Two-sided Dirac bounds for a quark with scalar confinement

In the continuum in three dimensions (ħ = c = 1, unit mass), the radial Dirac equations are G′ + κG/r = (1 + S + E − V)F and F′ − κF/r = (1 + S − E + V)G, with V = 0 and S = 0.4r^(3/2). Bound the lowest level above −1 for κ = −1, κ = −2 and κ = 1. Errors are relative to E.

Bounds are rounded outwards (lower ones down, upper ones up). Errors come from the printed numbers.

Eliminating F shows that Q = ∫[(G′ + κG/r)²/(1 + S + E − V) + (1 + S − E + V)G²] dr vanishes on an eigenfunction. Its denominator is positive for E > −1, as V ≤ S. Completing the square with any guess y(r) for −F/G gives Q ≥ ∫(1 + y²)(L − E)G² dr, where L = V + ((1 + S)(1 − y²) + y′ − 2κy/r)/(1 + y²). So E ≥ inf L. Since Q falls as E rises, any G with Q < 0 at a trial energy puts a level below it (Talman's minimax). Averages are taken in G². From a simple start, and with coefficients from convex optimization, each step adds the term that does best and can be rounded and proved in interval arithmetic, with near ties going to the shorter formula. A few of the others, picked by rank, are compared with it, using unrounded and uncertified optima. The tables give L at a few radii, the lower bound's error, and the time to round and prove it. Errors are measured from the middle of a validated node count's interval.

Take κ = −1.
1. With y = 0.3, L = V + (0.91(1 + S) + 0.6/r)/1.09 ≥ 1.71, tightest at r ≈ 1.0.
2. Adding r/(25 + r²) removes 96% of the error. That gain would be 99.8% as large with r e^(−0.2r) and 42% with 1/(0.5 + r). With y = 0.04 + 5.95r/(25 + r²), y′ + 2y/r = 0.08/r + 5.95(75 + r²)/(25 + r²)² and L ≥ 1.9081, tightest at r ≈ 0.82.
3. Adding r/√(1 + r²) removes 89% of the error. That gain would be 97% as large with 1/(2 + r) and 67% with r/(0.5 + r). With y = 0.004 + 5.49r/(25 + r²) + 0.0696r/√(1 + r²), y′ + 2y/r = 0.008/r + 5.49(75 + r²)/(25 + r²)² + 0.0696(3 + 2r²)/(1 + r²)^(3/2) and L ≥ 1.9163, tightest at r ≈ 1.6.
4. Adding 1/(5 + r) removes 68% of the error. That gain would be 88% as large with e^(−0.2r) and 26% with r/(1 + r). With y = 0.6 + 3.36r/(25 + r²) + 0.04949r/√(1 + r²) − 2.9977/(5 + r), y′ + 2y/r = 1.2/r + 3.36(75 + r²)/(25 + r²)² + 0.04949(3 + 2r²)/(1 + r²)^(3/2) − 2.9977(10 + r)/(r(5 + r)²) and L ≥ 1.91701, tightest at r ≈ 0.21, 0.97 and 2.0.
A node count gives 1.917351 < E < 1.917352.
step | L(0.3) | L(0.69) | L(1.2) | L(1.8) | L(3) | error | time
1 | 2.72 | 1.82 | 1.73 | 1.95 | 2.75 | 11% | 10 ms
2 | 2.0042 | 1.9101 | 1.9126 | 1.9124 | 1.9366 | 0.48% | 0.1 s
3 | 1.9178 | 1.9164 | 1.9165 | 1.9167 | 1.9733 | 0.055% | 0.2 s
4 | 1.91732 | 1.91739 | 1.91718 | 1.91714 | 1.9320 | 0.018% | 0.4 s
G = r e^(−1.2r) has ⟨V + S⟩ = 35√15 √π/384 ≈ 0.6257 and ⟨1.2²/(3.03 + S − V)⟩ ≈ 0.4012, whose sum is below 1.03, so E ≤ 2.03 (5.9%). G = r e^(−0.447r²) has ⟨V + S⟩ ≈ 0.5562154 and ⟨(0.894r)²/(2.91747 + S − V)⟩ ≈ 0.3612477, whose sum is below 0.91747, so E ≤ 1.91747 (0.0062%). The Schrödinger equation gives about 2.192, rest mass included, which these bounds exclude even without the node count.

Take κ = −2.
1. With y = 0.35, L = V + (0.8775(1 + S) + 1.4/r)/1.1225 ≥ 2.18, tightest at r ≈ 1.5.
2. Adding r/(25 + r²) removes 98% of the error. That gain would be 91% as large with r e^(−0.2r). With y = 0.024 + 5.587r/(25 + r²), y′ + 4y/r = 0.096/r + 5.587(125 + 3r²)/(25 + r²)² and L ≥ 2.3403, tightest at r ≈ 0.97 and 2.0.
3. Adding 1/(5 + r) removes 74% of the error. That gain would be 36% as large with r e^(−5r). With y = 1 + 1.77r/(25 + r²) − 4.975/(5 + r), y′ + 4y/r = 4/r + 1.77(125 + 3r²)/(25 + r²)² − 4.975(20 + 3r)/(r(5 + r)²) and L ≥ 2.34248, tightest at r ≈ 1.2 and 2.4.
A node count gives 2.343228 < E < 2.343229.
step | L(0.6) | L(1.1) | L(1.6) | L(2.1) | L(3) | error | time
1 | 3.01 | 2.28 | 2.19 | 2.33 | 2.82 | 7.0% | 10 ms
2 | 2.3548 | 2.3408 | 2.3417 | 2.3406 | 2.3849 | 0.12% | 90 ms
3 | 2.35224 | 2.34263 | 2.34280 | 2.34264 | 2.34486 | 0.032% | 0.2 s
G = r² e^(−1.6r) has ⟨V + S⟩ = 3465√5 √π/16384 ≈ 0.8382 and ⟨1.6²/(3.45 + S − V)⟩ ≈ 0.6061, whose sum is below 1.45, so E ≤ 2.45 (4.6%). G = r² e^(−0.458r²) has ⟨V + S⟩ ≈ 0.8192488 and ⟨(0.916r)²/(3.34344 + S − V)⟩ ≈ 0.5241859, whose sum is below 1.34344, so E ≤ 2.34344 (0.0090%).

Take κ = 1.
1. With y = −0.92/r + 0.45, y′ − 2y/r = 2.76/r² − 0.9/r and L ≥ 2.25, tightest at r ≈ 0 and 1.5.
2. Adding e^(−0.5r) removes 98% of the error. That gain would be 99.8% as large with r e^(−0.2r). With y = −0.85/r + 0.8 − 0.848e^(−0.5r), y′ − 2y/r = 2.55/r² − 1.6/r + 0.424(4 + r)e^(−0.5r)/r and L ≥ 2.4181, tightest at r ≈ 0.79 and 1.9.
3. Adding e^(−0.2r) removes 99% of the error. That gain would be 91% as large with r/√(4 + r²). With y = −0.87686/r + 0.9666 − 0.56566e^(−0.5r) − 0.38042e^(−0.2r), y′ − 2y/r = 2.63058/r² − 1.9332/r + 0.28283(4 + r)e^(−0.5r)/r + 0.076084(10 + r)e^(−0.2r)/r and L ≥ 2.421279, tightest at r ≈ 0.91, 1.7 and 2.6.
A node count gives 2.4213224 < E < 2.4213225.
step | L(0.4) | L(0.91) | L(1.5) | L(2.1) | L(3) | error | time
1 | 2.79 | 2.49 | 2.26 | 2.41 | 2.96 | 7.1% | 0.1 s
2 | 2.4357 | 2.4187 | 2.4197 | 2.4196 | 2.4558 | 0.13% | 0.1 s
3 | 2.422135 | 2.421281 | 2.421283 | 2.421285 | 2.421313 | 0.0018% | 0.4 s
G = r² e^(−1.5r) has ⟨V + S⟩ = 77√3 √π/256 ≈ 0.9234 and ⟨(3/r − 1.5)²/(3.53 + S − V)⟩ ≈ 0.5982, whose sum is below 1.53, so E ≤ 2.53 (4.5%). G = r² e^(−0.446r²) has ⟨V + S⟩ ≈ 0.8357257 and ⟨(3/r − 0.892r)²/(3.42179 + S − V)⟩ ≈ 0.5860542, whose sum is below 1.42179, so E ≤ 2.42179 (0.019%).

Without the node counts, the best bounds above put E(−2) − E(−1) between 0.4250 and 0.4265, and E(1) − E(−2) between 0.0778 and 0.0794, which fixes the sign of this spin–orbit splitting.